# Completing a square for each off-diagonal term: 4 electrons in 4 orbitals of thioformamide with its H4–N–C–S dihedral at 30°

Thioformamide (CH₃NS, SMILES NC=S), turned about its N–C bond so that the dihedral H4–N–C–S is 30° (from 0°). Bond lengths in Å: N–C 1.34; C–S 1.63. We keep 4 electrons in 4 localized RHF/def2-SVP orbitals, and freeze the other 28. Filled in the mean field: 1 = σ(N–C), 2 = π(C–S). Empty: 3 = π*(N–C–S), 4 = σ*(N–C). Only the repulsion integrals that round to at least 40 millihartree in size are kept, and the mean field of the others is included in h.

H = Σ h_pq E_pq + ½ Σ (pq|rs) (E_pq E_rs − δ_qr E_ps), where E_pq = a†_p↑ a_q↑ + a†_p↓ a_q↓. It is defined by these rounded integrals, in units of 10 millihartree, with h_pq = h_qp and (pq|rs) = (qp|rs) = (rs|pq). Any others are zero.
h11 = −242, h22 = −140, h33 = −139, h44 = −116, h14 = 4, h23 = 22
(11|11) = 81, (11|22) = 30, (11|33) = 45, (11|44) = 71, (22|22) = 41, (22|33) = 37, (22|44) = 32, (33|33) = 46, (33|44) = 47, (44|44) = 69
(14|14) = 16, (23|23) = 9
(11|14) = 5, (11|23) = −11, (22|14) = −5, (33|14) = −6, (33|23) = −7, (44|23) = −11

Proved bounds are rounded outwards, the gaps between them come from the printed numbers, and a number after “at most” is rounded up. Means, estimates and other approximate numbers below are rounded one at a time, so a list of them can miss its exact total in the last digit, and one that shows as zero may just be small. The bounds and gains that are used to compare choices come from unrounded coefficients, so a proof with rounded ones can differ from them. Choices that are combined are tuned again together, so their gains do not simply add.

The aim is to bound the lowest energy E with two up and two down electrons from below, by using the Cauchy–Schwarz inequality to trade every term that moves electrons for terms that only count them.

## A trial state

H is small enough to diagonalize numerically, so we use the ground state and its energy to choose a short trial state, allowing up to nine configurations and 30 determinants in all. For an upper bound, mix these configurations, where |2↑↓0⟩ means a†_1↑ a†_1↓ a†_2↑ a†_3↓ acting on the vacuum, and so on:
φ1 = |2200⟩
φ2 = |2020⟩
φ3 = |0202⟩
φ4 = |2↑↓0⟩ − |2↓↑0⟩
The determinant |2200⟩ has the energy −2·242 − 2·140 + 81 + 41 + 4·30 = −522. By the Slater–Condon rules, the lower triangle of ⟨φi|H + 522|φj⟩ is
φ1: 0
φ2: 9, 67
φ3: 16, 0, 248
φ4: 0, −14, 0, 72
Take ψ = 50 φ1 − 7 φ2 − 3 φ3 − φ4. Then ⟨ψ|H + 522|ψ⟩ = −5709 and ⟨ψ|ψ⟩ = 2560, so E ≤ −522 − 5709/2560 ≤ −524.23.

## The terms to pay for

Write a1 = a_1↑ and b1 = a_1↓, x1 = a1†a1 and y1 = b1†b1 for their occupations, x1′ = 1 − x1, and so on. Let D be the part of H that is diagonal in these occupations. The ground state can be taken even or odd under reversing all spins. Then a term and its mirror image have the same mean, so we add their coefficients, and we average over each determinant and its mirror image. Measured from −522, D has the values
|2200⟩ 0, |2↑↓0⟩ 27, |2020⟩ 67, |↑2↓0⟩ 72, |2↑0↓⟩ 81, |↑↓20⟩ 93, |↑20↓⟩ 120, |↑↓↓↑⟩ 122, |20↑↓⟩ 127, |↑↓↑↓⟩ 147, |↑↑↓↓⟩ 147, |0220⟩ 181, |↑02↓⟩ 187, |↑↓02⟩ 197, |02↑↓⟩ 204, |2002⟩ 208, |0↑2↓⟩ 225, |↑0↓2⟩ 243, |0202⟩ 248, |0↑↓2⟩ 275, |0022⟩ 315

The amplitude of a single hop can depend on the other occupations. Wherever the hop can act, we can rewrite it by using x + x′ = 1 and the fixed numbers of electrons: the x add up to 2 and the y add up to 2. We choose the form whose pieces will be cheapest, which usually means factors that are rarely 1 in ψ:
a3†a2: 44 − 22 x1 − 22 y1 − 14 y3 − 22 x4 − 22 y4 becomes 8 y1′ − 14 y2′ − 8 y4
a4†a1: 8 + 10 y1 − 10 x2 − 10 y2 − 12 x3 − 12 y3 becomes −20 y1′ − 2 x2′ − 2 y3 − 2 y4′ + 8 y4

The rest of H is then Σ t (X + X†), with these terms.

| term | X | t | 2t ⟨X⟩ in ψ |
| --- | --- | --- | --- |
| 1 | a1†b4†b1a4 | 16 | 0.00 |
| 2 | a2†b3†b2a3 | 9 | 0.01 |
| 3 | a3†b3†b2a2 | 9 | −2.46 |
| 4 | a4†b4†b1a1 | 16 | −1.88 |
| 5 | y1′a3†a2 | 8 | 0.00 |
| 6 | y2′a3†a2 | −14 | −0.08 |
| 7 | y4a3†a2 | −8 | 0.00 |
| 8 | y1′a4†a1 | −20 | 0.00 |
| 9 | x2′a4†a1 | −2 | 0.00 |
| 10 | y3a4†a1 | −2 | 0.00 |
| 11 | y4a4†a1 | 8 | 0.00 |
| 12 | y4′a4†a1 | −2 | 0.00 |

## Choosing how to factor each term

If X = ±A†B, and α and β are positive with αβ ≥ t², then
α A†A + β B†B + t (X + X†) = (αA ± tB)†(αA ± tB)/α + (β − t²/α) B†B ≥ 0.
So the term can be traded for −α A†A − β B†B, which is diagonal. In a state where these two have the means p and q, the best ratio is α/β = q/p, and the trade costs 2|t| √(pq). We want the factoring with the smallest pq, among those with at most two fermion operators in each factor. To estimate p and q, use ψ, adding 0.001 to the probability of every determinant, without normalizing again, so that none is free.

Term 1, a1†b4†b1a4:
(b4a1)†(b1a4): ⟨x1y4⟩ ≈ 0.009 and ⟨x4y1⟩ ≈ 0.009, which costs about 0.29
−(b1†a1)†(b4†a4): ⟨x1y1′⟩ ≈ 0.009 and ⟨x4y4′⟩ ≈ 0.009, which costs about 0.29
(a4†a1)†(b4†b1): ⟨x1x4′⟩ ≈ 1.0085 and ⟨y1y4′⟩ ≈ 1.0085, which costs about 32.27
(b1†b4)†(a1†a4): ⟨y1′y4⟩ ≈ 0.0155 and ⟨x1′x4⟩ ≈ 0.0155, which costs about 0.50
−(a4†b4)†(a1†b1): ⟨x4′y4⟩ ≈ 0.009 and ⟨x1′y1⟩ ≈ 0.009, which costs about 0.29
(a4†b1†)†(a1†b4†): ⟨x4′y1′⟩ ≈ 0.009 and ⟨x1′y4′⟩ ≈ 0.009, which costs about 0.29
Take (b4a1)†(b1a4).

Term 3, a3†b3†b2a2:
(b3a3)†(b2a2): ⟨x3y3⟩ ≈ 0.028 and ⟨x2y2⟩ ≈ 0.989, which costs about 3.00
−(b2†a3)†(b3†a2): ⟨x3y2′⟩ ≈ 0.028 and ⟨x2y3′⟩ ≈ 0.989, which costs about 3.00
(a2†a3)†(b3†b2): ⟨x2′x3⟩ ≈ 0.0315 and ⟨y2y3′⟩ ≈ 0.9925, which costs about 3.18
(b2†b3)†(a3†a2): ⟨y2′y3⟩ ≈ 0.0315 and ⟨x2x3′⟩ ≈ 0.9925, which costs about 3.18
−(a2†b3)†(a3†b2): ⟨x2′y3⟩ ≈ 0.028 and ⟨x3′y2⟩ ≈ 0.989, which costs about 3.00
(a2†b2†)†(a3†b3†): ⟨x2′y2′⟩ ≈ 0.028 and ⟨x3′y3′⟩ ≈ 0.989, which costs about 3.00
Take (b3a3)†(b2a2).

Term 4, a4†b4†b1a1:
(b4a4)†(b1a1): ⟨x4y4⟩ ≈ 0.0125 and ⟨x1y1⟩ ≈ 1.0055, which costs about 3.59
−(b1†a4)†(b4†a1): ⟨x4y1′⟩ ≈ 0.0125 and ⟨x1y4′⟩ ≈ 1.0055, which costs about 3.59
(a1†a4)†(b4†b1): ⟨x1′x4⟩ ≈ 0.0155 and ⟨y1y4′⟩ ≈ 1.0085, which costs about 4.00
(b1†b4)†(a4†a1): ⟨y1′y4⟩ ≈ 0.0155 and ⟨x1x4′⟩ ≈ 1.0085, which costs about 4.00
−(a1†b4)†(a4†b1): ⟨x1′y4⟩ ≈ 0.0125 and ⟨x4′y1⟩ ≈ 1.0055, which costs about 3.59
(a1†b1†)†(a4†b4†): ⟨x1′y1′⟩ ≈ 0.0125 and ⟨x4′y4′⟩ ≈ 1.0055, which costs about 3.59
Take (b4a4)†(b1a1).

Term 5, y1′a3†a2:
(b1†a3)†(b1†a2): ⟨x3y1′⟩ ≈ 0.009 and ⟨x2y1′⟩ ≈ 0.013, which costs about 0.17
−(a2†b1†)†(a3†b1†): ⟨x2′y1′⟩ ≈ 0.009 and ⟨x3′y1′⟩ ≈ 0.013, which costs about 0.17
(y1′)†(a3†a2): ⟨y1′⟩ ≈ 0.0215 and ⟨x2x3′⟩ ≈ 0.9925, which costs about 2.34
(a2†a3)†(y1′): ⟨x2′x3⟩ ≈ 0.032 and ⟨y1′⟩ ≈ 0.022, which costs about 0.42
Take (b1†a3)†(b1†a2).

Term 8, y1′a4†a1:
(b1†a4)†(b1†a1): ⟨x4y1′⟩ ≈ 0.0125 and ⟨x1y1′⟩ ≈ 0.0090, which costs about 0.42
−(a1†b1†)†(a4†b1†): ⟨x1′y1′⟩ ≈ 0.0125 and ⟨x4′y1′⟩ ≈ 0.0090, which costs about 0.42
(y1′)†(a4†a1): ⟨y1′⟩ ≈ 0.0215 and ⟨x1x4′⟩ ≈ 1.0085, which costs about 5.89
(a1†a4)†(y1′): ⟨x1′x4⟩ ≈ 0.0155 and ⟨y1′⟩ ≈ 0.0215, which costs about 0.73
Take (b1†a4)†(b1†a1).

## Balancing the squares

Factor the other terms by the same rule. The bound will be the lowest value of what is left of D, so no determinant may be lowered too far. Each proof is tuned with a small margin for rounding and a slight preference for small α and β, which can lower its bound a little. With the ratios that suit ψ, |↑↓02⟩ would be left at about −9.7. Shifting the ratios numerically, to make the lowest value as high as possible, gives these.

| term | t | X | α A†A | β B†B | slack in ψ |
| --- | --- | --- | --- | --- | --- |
| 1 | 16 | (b4a1)†(b1a4) | 16 x1y4 | 16 x4y1 | 0.00 |
| 2 | 9 | (b3a2)†(b2a3) | 9 x2y3 | 9 x3y2 | 0.01 |
| 3 | 9 | (b3a3)†(b2a2) | 59.5 x3y3 | 1.37 x2y2 | 0.02 |
| 4 | 16 | (b4a4)†(b1a1) | 139 x4y4 | 1.85 x1y1 | 0.46 |
| 5 | 8 | (b1†a3)†(b1†a2) | 2.85 x3y1′ | 22.5 x2y1′ | 0.08 |
| 6 | −14 | (b2†a3)†(b2†a2) | 8.21 x3y2′ | 23.9 x2y2′ | 0.09 |
| 7 | −8 | (b4a3)†(b4a2) | 42.7 x3y4 | 1.5 x2y4 | 0.01 |
| 8 | −20 | (b1†a4)†(b1†a1) | 20.6 x4y1′ | 19.42 x1y1′ | 0.07 |
| 9 | −2 | (a1†a2†)†(a2†a4†) | 18 x1′x2′ | 0.23 x2′x4′ | 0.00 |
| 10 | −2 | (b3a4)†(b3a1) | 18 x4y3 | 0.23 x1y3 | 0.00 |
| 11 | 8 | (b4a4)†(b4a1) | 5.82 x4y4 | 11 x1y4 | 0.02 |
| 12 | −2 | (b4†a4)†(b4†a1) | 95 x4y4′ | 0.05 x1y4′ | 0.05 |

What is left of D is
|2200⟩ −3.27, |2↑↓0⟩ 3.92, |2020⟩ −3.07, |↑2↓0⟩ 40.53, |2↑0↓⟩ −2.575, |↑↓20⟩ −2.945, |↑20↓⟩ 27.92, |↑↓↓↑⟩ 7.195, |20↑↓⟩ 21.44, |↑↓↑↓⟩ 15.45, |↑↑↓↓⟩ 26.225, |0220⟩ 76.78, |↑02↓⟩ −0.425, |↑↓02⟩ −2.03, |02↑↓⟩ 80.805, |2002⟩ 18.33, |0↑2↓⟩ 28.445, |↑0↓2⟩ 13.1, |0202⟩ 57.21, |0↑↓2⟩ 35.855, |0022⟩ 0.32
Its lowest value gives E ≥ −522 − 3.27 = −525.27. That is at most 1.04 below the upper bound. The slacks in the table account for 0.81, and determinants that are left above the lowest for 0.22. Rounding accounts for the remaining 0.01.

## Looking for better squares

No ratios can do much better with these squares, because they can't rule out a mixture of determinants with about these probabilities, each including its mirror image, in which the terms lower the energy by as much as the squares allow:
|2200⟩ 0.965, |2020⟩ 0.021, |2↑0↓⟩ 0.00086, |↑↓20⟩ 0.000085, |↑↑↓↓⟩ 0.0000055, |↑↓02⟩ 0.013, |0022⟩ 0.00022
These are rounded, and any under 0.000001 are left out, so they may not add up to exactly 1.

A new square can help only if it rules that mixture out.
- Another factoring can help only if its pq is smaller for the mixture.
- Putting 1 = a†a + aa† between A† and B, for any spin orbital, gives factors with one more fermion operator, which lower fewer determinants.
- A square of two products lets its term lower the energy, whatever its sign in ψ. If the term doesn't really lower the energy, add a third product that cancels the other two on ψ. Its cross terms change other terms' coefficients.

For each term, we scan all the other factorings, and all the ways to insert 1 just once in its present factoring, to find which cost least for the mixture. We also scan the terms' factors for a third product that cancels well. The candidates are the most promising few of each kind, judged by their costs and by the terms' signs in ψ.

With the best unrounded ratios, the squares so far give about −525.22. Here are the candidates that the scan picks, with costs from the unrounded probabilities, and each with the rise from that when all the ratios are balanced again (computed, not proved).
1. Factor some of term 4 as (a1†b1†)†(a4†b4†). Its cost for the mixture goes from 3.62 to 0.47. Rise: 0.52.
2. Insert x1 + x1′ in term 4, for −(a1†b4a4)†(x1b1). Its cost for the mixture goes from 3.62 to 2.58. Rise: 0.53.
3. Insert y3 + y3′ in term 6, for (b2†b3a3)†(b2†b3a2) + (b2†b3†a3)†(b2†b3†a2). Its cost for the mixture goes from 0.34 to 0.03. Rise: 0.13.
4. Factor some of term 8 as −(a1†b1†)†(a4†b1†). Its cost for the mixture goes from 0.26 to 0.00. Rise: 0.22.
5. Insert x4 + x4′ in term 8, for −(x4b1†)†(a4†b1†a1). Its cost for the mixture goes from 0.26 to 0.02. Rise: 0.13.
We add them in turn, largest rise first, and keep up to four that each gain more than 0.03 plus 6% of the gap to the upper bound, both alone and on top of those already kept. If together they close less than 15% of that gap, we keep none.
Take candidate 2, for a bound of about −524.69.

What can't be ruled out now is a mixture of determinants with about these probabilities, each including its mirror image, in which the terms lower the energy by as much as the squares allow:
|2200⟩ 0.972, |2020⟩ 0.0085, |2↑0↓⟩ 0.0013, |↑↓20⟩ 0.012, |0202⟩ 0.0030, |0022⟩ 0.0029
These are rounded, and any under 0.000001 are left out, so they may not add up to exactly 1.

With the best unrounded ratios, the squares so far give about −524.69. Here are the candidates that the scan picks, with costs from the unrounded probabilities, and each with the rise from that when all the ratios are balanced again (computed, not proved).
1. Factor some of term 3 as (a2†b2†)†(a3†b3†). Its cost for the mixture goes from 2.73 to 1.90. Rise: 0.14.
2. Insert x1 + x1′ in term 3, for (b3a3a1)†(b2a2a1) + (a1†b3a3)†(a1†b2a2). Its cost for the mixture goes from 2.73 to 2.24. Rise: 0.14.
3. Factor some of term 6 as −(a2†b2†)†(a3†b2†). Its cost for the mixture goes from 0.30 to 0.08. Rise: 0.13.
4. Insert x3 + x3′ in term 6, for −(x3b2†)†(a3†b2†a2). Its cost for the mixture goes from 0.30 to 0.09. Rise: 0.12.
5. Insert y4 + y4′ in term 8, for (b1†b4a4)†(b1†b4a1) + (b1†b4†a4)†(b1†b4†a1). Its cost for the mixture goes from 0.24 to 0.00. Rise: 0.14.
Take candidate 1, for a bound of about −524.55.

We allow only two rounds, so we stop here.

## The improved proof

| term | t | X | α A†A | β B†B | slack in ψ |
| --- | --- | --- | --- | --- | --- |
| 1 | 16 | (b4a1)†(b1a4) | 16 x1y4 | 16 x4y1 | 0.00 |
| 2 | 9 | (b3a2)†(b2a3) | 9 x2y3 | 9 x3y2 | 0.01 |
| 3 | 3.9 | (b3a3)†(b2a2) | 26 x3y3 | 0.59 x2y2 | 0.01 |
| 3 | 5.1 | (a2†b2†)†(a3†b3†) | 34 x2′y2′ | 0.77 x3′y3′ | 0.01 |
| 4 | 16 | −(a1†b4a4)†(x1b1) | 218 x1′x4y4 | 1.18 x1y1 | 0.07 |
| 5 | 8 | (b1†a3)†(b1†a2) | 5.57 x3y1′ | 11.5 x2y1′ | 0.04 |
| 6 | −14 | (b2†a3)†(b2†a2) | 5.33 x3y2′ | 36.8 x2y2′ | 0.04 |
| 7 | −8 | (b4a3)†(b4a2) | 7.16 x3y4 | 8.95 x2y4 | 0.03 |
| 8 | −20 | (b1†a4)†(b1†a1) | 5.75 x4y1′ | 69.6 x1y1′ | 0.02 |
| 9 | −2 | (a1†a2†)†(a2†a4†) | 4.77 x1′x2′ | 0.84 x2′x4′ | 0.02 |
| 10 | −2 | (b3a4)†(b3a1) | 4.77 x4y3 | 0.84 x1y3 | 0.02 |
| 11 | 8 | (b4a4)†(b4a1) | 3.7 x4y4 | 17.3 x1y4 | 0.01 |
| 12 | −2 | (b4†a4)†(b4†a1) | 67 x4y4′ | 0.06 x1y4′ | 0.06 |

What is left of D is
|2200⟩ −2.6, |2↑↓0⟩ −2.48, |2020⟩ −1.25, |↑2↓0⟩ 21.41, |2↑0↓⟩ −2.005, |↑↓20⟩ −1.52, |↑20↓⟩ 15.465, |↑↓↓↑⟩ 18.87, |20↑↓⟩ 24.17, |↑↓↑↓⟩ 17.48, |↑↑↓↓⟩ 13.62, |0220⟩ 119.34, |↑02↓⟩ 16.745, |↑↓02⟩ −1.67, |02↑↓⟩ 133.31, |2002⟩ 119.05, |0↑2↓⟩ 108.415, |↑0↓2⟩ 22.54, |0202⟩ −1.26, |0↑↓2⟩ −1.21, |0022⟩ −0.05
Its lowest value gives E ≥ −522 − 2.6 = −524.6. That is at most 0.37 below the upper bound. The slacks in the table account for 0.34, and determinants that are left above the lowest for 0.03.

## Result

So −524.60 ≤ E ≤ −524.23 is proved for this Hamiltonian. The window is 0.37 wide (about 3.7 millihartree), against the 2.23 by which the upper bound lies below the lowest determinant. Diagonalizing in floating point gives E ≈ −524.27, which isn't part of the proof.

# The same method for one C–N σ bond and one C–S π bond of thioformamide with its H4–N–C–S dihedral at 90°

Thioformamide (CH₃NS, SMILES NC=S), turned about its N–C bond so that the dihedral H4–N–C–S is 90° (from 0°). Bond lengths in Å: N–C 1.34; C–S 1.63. We keep 4 electrons in 4 localized RHF/def2-SVP orbitals, and freeze the other 28. Filled in the mean field: 1 = σ(N–C), 2 = π(C–S). Empty: 3 = π*(C–S), 4 = σ*(N–C). Only the repulsion integrals that round to at least 40 millihartree in size are kept, and the mean field of the others is included in h.

H = Σ h_pq E_pq + ½ Σ (pq|rs) (E_pq E_rs − δ_qr E_ps), where E_pq = a†_p↑ a_q↑ + a†_p↓ a_q↓. It is defined by these rounded integrals, in units of 10 millihartree, with h_pq = h_qp and (pq|rs) = (qp|rs) = (rs|pq). Any others are zero.
h11 = −245, h22 = −146, h33 = −138, h44 = −119, h14 = 6, h23 = −24
(11|11) = 81, (11|22) = 33, (11|33) = 42, (11|44) = 72, (22|22) = 41, (22|33) = 40, (22|44) = 34, (33|33) = 46, (33|44) = 43, (44|44) = 69
(14|14) = 16, (23|23) = 12
(11|14) = 5, (11|23) = 12, (22|14) = −5, (33|14) = −7, (33|23) = 6, (44|23) = 12

The aim is to bound the lowest energy E with two up and two down electrons from below, by using the Cauchy–Schwarz inequality to trade every term that moves electrons for terms that only count them.

## A trial state

H is small enough to diagonalize numerically, so we use the ground state and its energy to choose a short trial state, allowing up to nine configurations and 30 determinants in all. For an upper bound, mix these configurations, where |2↑↓0⟩ means a†_1↑ a†_1↓ a†_2↑ a†_3↓ acting on the vacuum, and so on:
φ1 = |2200⟩
φ2 = |2020⟩
φ3 = |0202⟩
φ4 = |2↑↓0⟩ − |2↓↑0⟩
φ5 = |0022⟩
The determinant |2200⟩ has the energy −2·245 − 2·146 + 81 + 41 + 4·33 = −528. By the Slater–Condon rules, the lower triangle of ⟨φi|H + 528|φj⟩ is
φ1: 0
φ2: 12, 57
φ3: 16, 0, 244
φ4: 0, 12, 0, 74
φ5: 0, 16, 12, 0, 301
Take ψ = 100 φ1 − 21 φ2 − 7 φ3 + 3 φ4 + φ5. Then ⟨ψ|H + 528|ψ⟩ = −37092 and ⟨ψ|ψ⟩ = 10509, so E ≤ −528 − 37092/10509 ≤ −531.52.

## The terms to pay for

The ground state can be taken even or odd under reversing all spins. Then a term and its mirror image have the same mean, so we add their coefficients, and we average over each determinant and its mirror image. Measured from −528, D has the values
|2200⟩ 0, |2↑↓0⟩ 25, |2020⟩ 57, |↑2↓0⟩ 70, |2↑0↓⟩ 82, |↑↓20⟩ 92, |↑↓↓↑⟩ 116, |20↑↓⟩ 117, |↑20↓⟩ 119, |↑↓↑↓⟩ 144, |↑↑↓↓⟩ 144, |↑02↓⟩ 176, |0220⟩ 183, |↑↓02⟩ 197, |02↑↓⟩ 199, |2002⟩ 206, |0↑2↓⟩ 221, |↑0↓2⟩ 232, |0202⟩ 244, |0↑↓2⟩ 269, |0022⟩ 301

The amplitude of a single hop can depend on the other occupations. Wherever the hop can act, we can rewrite it by using x + x′ = 1 and the fixed numbers of electrons: the x add up to 2 and the y add up to 2. We choose the form whose pieces will be cheapest, which usually means factors that are rarely 1 in ψ:
a3†a2: −48 + 24 x1 + 24 y1 + 12 y3 + 24 x4 + 24 y4 becomes −12 y1′ + 12 y2′ + 12 y4
a4†a1: 12 + 10 y1 − 10 x2 − 10 y2 − 14 x3 − 14 y3 becomes −20 y1′ − 2 x2′ + 2 x2 − 4 y3 + 10 y4

The rest of H is then Σ t (X + X†), with these terms.

| term | X | t | 2t ⟨X⟩ in ψ |
| --- | --- | --- | --- |
| 1 | a1†b4†b1a4 | 16 | 0.00 |
| 2 | a2†b3†b2a3 | 12 | 0.02 |
| 3 | a3†b3†b2a2 | 12 | −4.81 |
| 4 | a4†b4†b1a1 | 16 | −2.20 |
| 5 | y1′a3†a2 | −12 | 0.00 |
| 6 | y2′a3†a2 | 12 | −0.14 |
| 7 | y4a3†a2 | 12 | 0.00 |
| 8 | y1′a4†a1 | −20 | 0.00 |
| 9 | x2a4†a1 | 2 | 0.00 |
| 10 | x2′a4†a1 | −2 | 0.00 |
| 11 | y3a4†a1 | −4 | 0.00 |
| 12 | y4a4†a1 | 10 | 0.00 |

## Choosing how to factor each term

Term 1, a1†b4†b1a4:
(b4a1)†(b1a4): ⟨x1y4⟩ ≈ 0.009 and ⟨x4y1⟩ ≈ 0.009, which costs about 0.29
−(b1†a1)†(b4†a4): ⟨x1y1′⟩ ≈ 0.009 and ⟨x4y4′⟩ ≈ 0.009, which costs about 0.29
(a4†a1)†(b4†b1): ⟨x1x4′⟩ ≈ 1.0072 and ⟨y1y4′⟩ ≈ 1.0072, which costs about 32.23
(b1†b4)†(a1†a4): ⟨y1′y4⟩ ≈ 0.017 and ⟨x1′x4⟩ ≈ 0.017, which costs about 0.54
−(a4†b4)†(a1†b1): ⟨x4′y4⟩ ≈ 0.009 and ⟨x1′y1⟩ ≈ 0.009, which costs about 0.29
(a4†b1†)†(a1†b4†): ⟨x4′y1′⟩ ≈ 0.009 and ⟨x1′y4′⟩ ≈ 0.009, which costs about 0.29
Take (b4a1)†(b1a4).

Term 3, a3†b3†b2a2:
(b3a3)†(b2a2): ⟨x3y3⟩ ≈ 0.0511 and ⟨x2y2⟩ ≈ 0.9652, which costs about 5.33
−(b2†a3)†(b3†a2): ⟨x3y2′⟩ ≈ 0.0511 and ⟨x2y3′⟩ ≈ 0.9652, which costs about 5.33
(a2†a3)†(b3†b2): ⟨x2′x3⟩ ≈ 0.055 and ⟨y2y3′⟩ ≈ 0.969, which costs about 5.54
(b2†b3)†(a3†a2): ⟨y2′y3⟩ ≈ 0.055 and ⟨x2x3′⟩ ≈ 0.969, which costs about 5.54
−(a2†b3)†(a3†b2): ⟨x2′y3⟩ ≈ 0.0511 and ⟨x3′y2⟩ ≈ 0.9652, which costs about 5.33
(a2†b2†)†(a3†b3†): ⟨x2′y2′⟩ ≈ 0.0511 and ⟨x3′y3′⟩ ≈ 0.9652, which costs about 5.33
Take (b3a3)†(b2a2).

Term 4, a4†b4†b1a1:
(b4a4)†(b1a1): ⟨x4y4⟩ ≈ 0.01376 and ⟨x1y1⟩ ≈ 1.00424, which costs about 3.76
−(b1†a4)†(b4†a1): ⟨x4y1′⟩ ≈ 0.01376 and ⟨x1y4′⟩ ≈ 1.00424, which costs about 3.76
(a1†a4)†(b4†b1): ⟨x1′x4⟩ ≈ 0.0168 and ⟨y1y4′⟩ ≈ 1.0072, which costs about 4.16
(b1†b4)†(a4†a1): ⟨y1′y4⟩ ≈ 0.0168 and ⟨x1x4′⟩ ≈ 1.0072, which costs about 4.16
−(a1†b4)†(a4†b1): ⟨x1′y4⟩ ≈ 0.01376 and ⟨x4′y1⟩ ≈ 1.00424, which costs about 3.76
(a1†b1†)†(a4†b4†): ⟨x1′y1′⟩ ≈ 0.01376 and ⟨x4′y4′⟩ ≈ 1.00424, which costs about 3.76
Take (b4a4)†(b1a1).

Term 5, y1′a3†a2:
(b1†a3)†(b1†a2): ⟨x3y1′⟩ ≈ 0.009 and ⟨x2y1′⟩ ≈ 0.014, which costs about 0.27
−(a2†b1†)†(a3†b1†): ⟨x2′y1′⟩ ≈ 0.009 and ⟨x3′y1′⟩ ≈ 0.014, which costs about 0.27
(y1′)†(a3†a2): ⟨y1′⟩ ≈ 0.02276 and ⟨x2x3′⟩ ≈ 0.96908, which costs about 3.56
(a2†a3)†(y1′): ⟨x2′x3⟩ ≈ 0.055 and ⟨y1′⟩ ≈ 0.023, which costs about 0.85
Take (b1†a3)†(b1†a2).

Term 8, y1′a4†a1:
(b1†a4)†(b1†a1): ⟨x4y1′⟩ ≈ 0.014 and ⟨x1y1′⟩ ≈ 0.009, which costs about 0.45
−(a1†b1†)†(a4†b1†): ⟨x1′y1′⟩ ≈ 0.014 and ⟨x4′y1′⟩ ≈ 0.009, which costs about 0.45
(y1′)†(a4†a1): ⟨y1′⟩ ≈ 0.0228 and ⟨x1x4′⟩ ≈ 1.0072, which costs about 6.06
(a1†a4)†(y1′): ⟨x1′x4⟩ ≈ 0.0168 and ⟨y1′⟩ ≈ 0.0228, which costs about 0.78
Take (b1†a4)†(b1†a1).

## Balancing the squares

Factor the other terms by the same rule. With the ratios that suit ψ, |↑↓02⟩ would be left at about −18.5. Shifting the ratios numerically, to make the lowest value as high as possible, gives these.

| term | t | X | α A†A | β B†B | slack in ψ |
| --- | --- | --- | --- | --- | --- |
| 1 | 16 | (b4a1)†(b1a4) | 16 x1y4 | 16 x4y1 | 0.00 |
| 2 | 12 | (b3a2)†(b2a3) | 12 x2y3 | 12 x3y2 | 0.04 |
| 3 | 12 | (b3a3)†(b2a2) | 53.9 x3y3 | 2.68 x2y2 | 0.02 |
| 4 | 16 | (b4a4)†(b1a1) | 124 x4y4 | 2.07 x1y1 | 0.45 |
| 5 | −12 | (b1†a3)†(b1†a2) | 4.65 x3y1′ | 31 x2y1′ | 0.14 |
| 6 | 12 | (b2†a3)†(b2†a2) | 4.99 x3y2′ | 28.9 x2y2′ | 0.09 |
| 7 | 12 | (b4a3)†(b4a2) | 41.3 x3y4 | 3.49 x2y4 | 0.02 |
| 8 | −20 | (b1†a4)†(b1†a1) | 19.33 x4y1′ | 20.7 x1y1′ | 0.09 |
| 9 | 2 | −(a4a2)†(a2a1) | 21 x2x4 | 0.2 x1x2 | 0.29 |
| 10 | −2 | (a1†a2†)†(a2†a4†) | 16 x1′x2′ | 0.25 x2′x4′ | 0.01 |
| 11 | −4 | (b3a4)†(b3a1) | 33 x4y3 | 0.49 x1y3 | 0.02 |
| 12 | 10 | (b4a4)†(b4a1) | 7 x4y4 | 14.3 x1y4 | 0.03 |

What is left of D is
|2200⟩ −4.95, |2↑↓0⟩ −3.99, |2020⟩ −4.7, |↑2↓0⟩ 29.125, |2↑0↓⟩ 40.485, |↑↓20⟩ −3.89, |↑↓↓↑⟩ 39.9, |20↑↓⟩ 51.765, |↑20↓⟩ 54.975, |↑↓↑↓⟩ 33.95, |↑↑↓↓⟩ 58.46, |↑02↓⟩ 35.765, |0220⟩ 66.77, |↑↓02⟩ −3.86, |02↑↓⟩ 91.935, |2002⟩ 26.63, |0↑2↓⟩ 61.445, |↑0↓2⟩ 9.945, |0202⟩ 35.5, |0↑↓2⟩ 17, |0022⟩ −3.17
Its lowest value gives E ≥ −528 − 4.95 = −532.95. That is at most 1.43 below the upper bound. The slacks in the table account for 1.20, and determinants that are left above the lowest for 0.20. Rounding accounts for the remaining 0.03.

## Looking for better squares

No ratios can do much better with these squares, because they can't rule out a mixture of determinants with about these probabilities, each including its mirror image, in which the terms lower the energy by as much as the squares allow:
|2200⟩ 0.938, |2020⟩ 0.045, |↑↓02⟩ 0.016, |0202⟩ 0.000018, |0022⟩ 0.00062
These are rounded, and any under 0.000001 are left out, so they may not add up to exactly 1.

With the best unrounded ratios, the squares so far give about −532.90. Here are the candidates that the scan picks, with costs from the unrounded probabilities, and each with the rise from that when all the ratios are balanced again (computed, not proved).
1. Factor some of term 4 as (a1†b1†)†(a4†b4†). Its cost for the mixture goes from 4.04 to 0.80. Rise: 0.55.
2. Insert x1 + x1′ in term 4, for −(a1†b4a4)†(x1b1). Its cost for the mixture goes from 4.04 to 2.92. Rise: 0.56.
3. Insert y3 + y3′ in term 6, for (b2†b3a3)†(b2†b3a2) + (b2†b3†a3)†(b2†b3†a2). Its cost for the mixture goes from 0.45 to 0.00. Rise: 0.18.
4. Factor some of term 8 as −(a1†b1†)†(a4†b1†). Its cost for the mixture goes from 0.32 to 0.00. Rise: 0.28.
5. Insert y4 + y4′ in term 9, for −(b4a4a2)†(b4a2a1) − (b4†a4a2)†(b4†a2a1). Its cost for the mixture goes from 0.34 to 0.00. Rise: 0.30.
Take candidates 2 and 5, for a bound of about −532.12. The other large rises overlap with these.

What can't be ruled out now is a mixture of determinants with about these probabilities, each including its mirror image, in which the terms lower the energy by as much as the squares allow:
|2200⟩ 0.947, |2020⟩ 0.031, |↑↓20⟩ 0.014, |↑20↓⟩ 0.00070, |0202⟩ 0.0031, |0022⟩ 0.0039
These are rounded, and any under 0.000001 are left out, so they may not add up to exactly 1.

With the best unrounded ratios, the squares so far give about −532.12. Here are the candidates that the scan picks, with costs from the unrounded probabilities, and each with the rise from that when all the ratios are balanced again (computed, not proved).
1. Factor some of term 3 as (a2†b2†)†(a3†b3†). Its cost for the mixture goes from 5.18 to 4.37. Rise: 0.08.
2. Insert x1 + x1′ in term 3, for (b3a3a1)†(b2a2a1) + (a1†b3a3)†(a1†b2a2). Its cost for the mixture goes from 5.18 to 4.70. Rise: 0.09.
3. Factor some of term 6 as −(a2†b2†)†(a3†b2†). Its cost for the mixture goes from 0.41 to 0.00. Rise: 0.08.
4. Insert x3 + x3′ in term 6, for −(x3b2†)†(a3†b2†a2). Its cost for the mixture goes from 0.41 to 0.00. Rise: 0.08.
5. Insert y4 + y4′ in term 8, for (b1†b4a4)†(b1†b4a1) + (b1†b4†a4)†(b1†b4†a1). Its cost for the mixture goes from 0.29 to 0.06. Rise: 0.08.
Take candidate 2, for a bound of about −532.03.

We allow only two rounds, so we stop here.

## The improved proof

| term | t | X | α A†A | β B†B | slack in ψ |
| --- | --- | --- | --- | --- | --- |
| 1 | 16 | (b4a1)†(b1a4) | 16 x1y4 | 16 x4y1 | 0.00 |
| 2 | 12 | (b3a2)†(b2a3) | 12 x2y3 | 12 x3y2 | 0.04 |
| 3 | 12 | (b3a3a1)†(b2a2a1) | 53.2 x1x3y3 | 2.71 x1x2y2 | 0.02 |
| 3 | 12 | (a1†b3a3)†(a1†b2a2) | 12.1 x1′x3y3 | 11.91 x1′x2y2 | 0.04 |
| 4 | 16 | −(a1†b4a4)†(x1b1) | 198 x1′x4y4 | 1.3 x1y1 | 0.04 |
| 5 | −12 | (b1†a3)†(b1†a2) | 11.81 x3y1′ | 12.2 x2y1′ | 0.06 |
| 6 | 12 | (b2†a3)†(b2†a2) | 4.85 x3y2′ | 29.7 x2y2′ | 0.09 |
| 7 | 12 | (b4a3)†(b4a2) | 12.2 x3y4 | 11.81 x2y4 | 0.06 |
| 8 | −20 | (b1†a4)†(b1†a1) | 7.39 x4y1′ | 54.2 x1y1′ | 0.04 |
| 9 | 2 | −(b4a4a2)†(b4a2a1) | 0.73 x2x4y4 | 5.5 x1x2y4 | 0.00 |
| 9 | 2 | −(b4†a4a2)†(b4†a2a1) | 81 x2x4y4′ | 0.05 x1x2y4′ | 0.05 |
| 10 | −2 | (a1†a2†)†(a2†a4†) | 7.9 x1′x2′ | 0.51 x2′x4′ | 0.02 |
| 11 | −4 | (b3a4)†(b3a1) | 15.5 x4y3 | 1.04 x1y3 | 0.05 |
| 12 | 10 | (b4a4)†(b4a1) | 2.98 x4y4 | 33.6 x1y4 | 0.01 |

What is left of D is
|2200⟩ −4.06, |2↑↓0⟩ −3.95, |2020⟩ −3.9, |↑2↓0⟩ 16.945, |2↑0↓⟩ 24.395, |↑↓20⟩ −3.705, |↑↓↓↑⟩ 47.655, |20↑↓⟩ 65.85, |↑20↓⟩ −3.465, |↑↓↑↓⟩ −3.26, |↑↑↓↓⟩ 38.025, |↑02↓⟩ 54.12, |0220⟩ 110.98, |↑↓02⟩ 10.305, |02↑↓⟩ 93.035, |2002⟩ 136.12, |0↑2↓⟩ 134.315, |↑0↓2⟩ 45.68, |0202⟩ −1.02, |0↑↓2⟩ −2.295, |0022⟩ 28.27
Its lowest value gives E ≥ −528 − 4.06 = −532.06. That is at most 0.54 below the upper bound. The slacks in the table account for 0.52, and determinants that are left above the lowest for 0.02.

## Result

So −532.06 ≤ E ≤ −531.52 is proved for this Hamiltonian. The window is 0.54 wide (about 5.4 millihartree), against the 3.52 by which the upper bound lies below the lowest determinant. Diagonalizing in floating point gives E ≈ −531.57, which isn't part of the proof.